Order of two Bloch levels at Γ in a simple cubic lattice with space group P4₃32

A particle in the infinite continuum has H = −∇² + V, with

V = 0.2 C₁ − 0.2 C₂ + 0.3 C₃
C₁ = sin(x + y) + sin(x − y) + cyclic
C₂ = sin 2x sin y + sin 2x cos z + cyclic
C₃ = sin 2x cos y sin z + cyclic

Lengths are in units of a/2π and energies of (2πħ/a)²/2m, for a cube of side a. Reciprocal vectors G = (h, j, l) have integer entries, and |G|² = h² + j² + l².

At Bloch vector k = (0, 0, 0), sector A is odd under (x, y, z) → (−x + π, −y, z + π) and (−x + π/2, −z + π/2, −y + π/2). Sector B is odd under (−y + 3π/2, x + π/2, z + 3π/2) and (x + π, −y + π, −z). Bound their lowest levels, E_A and E_B, and Δ = E_B − E_A. “+ cyclic” adds the two images, under x → y → z → x, of all the terms before it in its sum.

Bounds are rounded outwards (lower ones down, upper ones up), and each term in a sum's upper bound is rounded up. Percentages and bounds on Δ come from the printed numbers.

Term by term V ≥ −(0.2×6 + 0.2×6 + 0.3×3) = −3.3, and subdividing the cell proves V ≥ v = −0.642.

Sector A has symmetrized waves of kinetic energy 1, 2, 3, …, of which twelve are needed.

function | kinetic energy t | mean square
f₁ = sin y − cos z | 1 | 1
f₂ = cos x cos y − sin x sin z | 2 | 1/2
f₃ = cos x sin y sin z − sin x cos y cos z | 3 | 1/4
f₄ = sin x sin 2y − cos x sin 2z | 5 | 1/2
f₅ = cos 2y cos z + sin y cos 2z | 5 | 1/2
f₆ = cos x sin 2y cos z − sin x sin y sin 2z | 6 | 1/4
f₇ = sin 2x cos 2y + sin 2x cos 2z | 8 | 1/2
f₈ = sin 2x sin 2y sin z − sin 2x cos y sin 2z | 9 | 1/4
f₉ = cos x cos 2y sin 2z + sin x sin 2y cos 2z | 9 | 1/4
f₁₀ = cos x cos 3y + sin x sin 3z | 10 | 1/2
f₁₁ = cos 3y sin z + cos y sin 3z | 10 | 1/2
f₁₂ = sin x cos 3y cos z + cos x sin y sin 3z | 11 | 1/4

C₁f₁ = −f₁ + 2 f₃ + f₄ − f₅
C₂f₁ = (1/2) f₂ − f₆ − (1/2) f₇ − (1/2) f₁₀ − (1/2) f₁₁
C₃f₁ = −(1/2) f₃ − (1/2) f₄ + (1/2) f₈ − (1/2) f₉ − (1/2) f₁₂
Vf₁ = −0.2 f₁ − 0.1 f₂ + 0.25 f₃ + 0.05 f₄ − 0.2 f₅ + 0.2 f₆ + 0.1 f₇ + 0.15 f₈ − 0.15 f₉ + 0.1 f₁₀ + 0.1 f₁₁ − 0.15 f₁₂

So f₁ has energy θ = 1 − 0.2 = 0.8, and squared couplings (after normalization) w₂ = 0.1²/2 = 0.005, w₃ = 0.25²/4 = 0.015625, w₄ = 0.05²/2 = 0.00125, w₅ = 0.2²/2 = 0.02, w₆ = 0.2²/4 = 0.01, w₇ = 0.1²/2 = 0.005, w₈ = 0.15²/4 = 0.005625, w₉ = 0.15²/4 = 0.005625, w₁₀ = 0.1²/2 = 0.005, w₁₁ = 0.1²/2 = 0.005 and w₁₂ = 0.15²/4 = 0.005625. Orthogonal to f₁, H ≥ t + v ≥ 2 − 0.642 = 1.358. By the Schur complement, any E below 1.358 with Σ w/(t + v − E) ≤ θ − E is a lower bound. At E = 0.769 the sum is 0.005/0.589 + 0.015625/1.589 + 0.02125/3.589 + 0.01/4.589 + 0.005/6.589 + 0.01125/7.589 + 0.01/8.589 + 0.005625/9.589 ≤ 0.0085 + 0.0099 + 0.0060 + 0.0022 + 0.0008 + 0.0015 + 0.0012 + 0.0006 = 0.0307, and θ − E = 0.031, so E_A ≥ 0.769. Temple's inequality, with variance Σw = 0.08375 and the second level at least 1.358, gives 0.8 − 0.08375/0.558 ≥ 0.649. V averages 0 in f₃, so f₁ + u f₃ has energy (0.8 + 0.125 u + 0.75 u²)/(1 + 0.25 u²), and u = −0.11 gives E_A ≤ 0.793.

Sector B starts at t = 1, 2, 2, …, of which 16 are needed.

function | t | mean square
g₁ = sin x + cos y | 1 | 1
g₂ = cos x sin y | 2 | 1/4
g₃ = cos x cos z + sin y sin z | 2 | 1/2
g₄ = cos x cos y sin z + sin x sin y cos z | 3 | 1/4
g₅ = sin 2z | 4 | 1/2
g₆ = cos 2x cos y − sin x cos 2y | 5 | 1/2
g₇ = sin 2x sin z + sin 2y cos z | 5 | 1/2
g₈ = sin 2x cos y cos z + sin x sin 2y sin z | 6 | 1/4
g₉ = sin x cos y sin 2z | 6 | 1/8
g₁₀ = sin 2x sin 2y | 8 | 1/4
g₁₁ = cos 2x sin 2z − cos 2y sin 2z | 8 | 1/2
g₁₂ = cos 2x sin 2y cos z − sin 2x cos 2y sin z | 9 | 1/4
g₁₃ = sin 2x sin y sin 2z + cos x sin 2y sin 2z | 9 | 1/4
g₁₄ = cos 3x sin y − cos x sin 3y | 10 | 1/2
g₁₅ = cos 3x cos z − sin 3y sin z | 10 | 1/2
g₁₆ = cos 3x cos y sin z − sin x sin 3y cos z | 11 | 1/4

C₁g₁ = g₁ + 2 g₄ − g₆ + g₇
C₂g₁ = g₂ + (1/2) g₃ + g₅ + g₈ + 2 g₉ + g₁₀ − (1/2) g₁₁ − (1/2) g₁₄ − (1/2) g₁₅
C₃g₁ = (1/2) g₄ + (1/2) g₇ − (1/2) g₁₂ + (1/2) g₁₃ − (1/2) g₁₆
Vg₁ = 0.2 g₁ − 0.2 g₂ − 0.1 g₃ + 0.55 g₄ − 0.2 g₅ − 0.2 g₆ + 0.35 g₇ − 0.2 g₈ − 0.4 g₉ − 0.2 g₁₀ + 0.1 g₁₁ − 0.15 g₁₂ + 0.15 g₁₃ + 0.1 g₁₄ + 0.1 g₁₅ − 0.15 g₁₆

Here θ = 1 + 0.2 = 1.2, and w₂ = 0.2²/4 = 0.01, w₃ = 0.1²/2 = 0.005, w₄ = 0.55²/4 = 0.075625, w₅ = 0.2²/2 = 0.02, w₆ = 0.2²/2 = 0.02, w₇ = 0.35²/2 = 0.06125, w₈ = 0.2²/4 = 0.01, w₉ = 0.4²/8 = 0.02, w₁₀ = 0.2²/4 = 0.01, w₁₁ = 0.1²/2 = 0.005, w₁₂ = 0.15²/4 = 0.005625, w₁₃ = 0.15²/4 = 0.005625, w₁₄ = 0.1²/2 = 0.005, w₁₅ = 0.1²/2 = 0.005 and w₁₆ = 0.15²/4 = 0.005625. E must stay below 2 − 0.642 = 1.358. At E = 1.04 the sum is 0.015/0.318 + 0.075625/1.318 + 0.02/2.318 + 0.08125/3.318 + 0.03/4.318 + 0.015/6.318 + 0.01125/7.318 + 0.01/8.318 + 0.005625/9.318 ≤ 0.048 + 0.058 + 0.009 + 0.025 + 0.007 + 0.003 + 0.002 + 0.002 + 0.001 = 0.155, and θ − E = 0.16, so E_B ≥ 1.04. Temple's inequality, with variance Σw = 0.26375, gives 1.2 − 0.26375/0.158 ≥ −0.47. V averages 0 in g₄, so g₁ + u g₄ has energy (1.2 + 0.275 u + 0.75 u²)/(1 + 0.25 u²), and u = −0.3 gives E_B ≤ 1.16.

So far 0.247 ≤ Δ ≤ 0.391, which already puts A lower. Now let P project on a sector's n functions of least kinetic energy, listed above or not. Ritz's upper bound ignores the rest. Schur's lower bound keeps the couplings to them, but lowers V to −0.642 among them. Aronszajn's lowers W = V + 0.642 ≥ 0 to WP(PWP)⁻¹PW, and also bounds the second level, which Temple's inequality needs.

sector | n | Ritz (upper) | Schur | Aronszajn | Temple | (upper − best lower)/splitting | time
A | 1 | 0.800 | 0.769 | 0.771 | 0.654 | 8.5% | 4 ms
A | 3 | 0.789 | 0.776 | 0.777 | 0.732 | 3.5% | 4 ms
A | 9 | 0.7817 | 0.7779 | 0.7780 | 0.7555 | 1.1% | 5 ms
A | 20 | 0.778311 | 0.778277 | 0.778278 | 0.777906 | 0.0097% | 6 ms
A | 44 | 0.7782820 | 0.7782798 | 0.7782798 | 0.7782437 | 0.00064% | 10 ms
B | 1 | 1.20 | 1.04 | 1.06 | −0.47 | 41% | 4 ms
B | 3 | 1.187 | 1.088 | 1.101 | 0.780 | 25% | 4 ms
B | 8 | 1.1267 | 1.1182 | 1.1184 | 1.0490 | 2.4% | 5 ms
B | 20 | 1.12012 | 1.11964 | 1.11964 | 1.11226 | 0.14% | 6 ms
B | 44 | 1.1196741 | 1.1196697 | 1.1196698 | 1.1195456 | 0.0013% | 10 ms

Hence 0.3413878 ≤ Δ ≤ 0.3413943, and A is lower. Among all the levels at this k (uncertified), E_A is shared by bands 2 to 4 and E_B is shared by bands 5 to 7.

First-order perturbation theory gives Δ = 0.4. Second order gives 0.8 − 0.005/1 − 0.015625/2 − 0.02125/4 − 0.01/5 − 0.005/7 − 0.01125/8 − 0.01/9 − 0.005625/10 ≈ 0.7761 for A, which is provably too low, by about 0.64% of |Δ|. For B it gives 1.2 − 0.015/1 − 0.075625/2 − 0.02/3 − 0.08125/4 − 0.03/5 − 0.015/7 − 0.01125/8 − 0.01/9 − 0.005625/10 ≈ 1.1090, which is provably too low, by about 3.1% of |Δ|.

Against E_B ≈ 1.11967, at n = 8 the Ritz value, 1.12665, is 0.00698 too high and the Schur bound, 1.11826, is 0.00141 too low. The omitted part of the state has mean kinetic energy 7.1 and mean potential 0.40 (uncertified), where the bound assumes −0.642. Giving every omitted function the least of their kinetic energies, 6, makes the Schur bound 1.11530, which multiplies its error by 3.1. Using the floor −3.3 instead makes the Schur bound 1.10841, which multiplies its error by 8.0.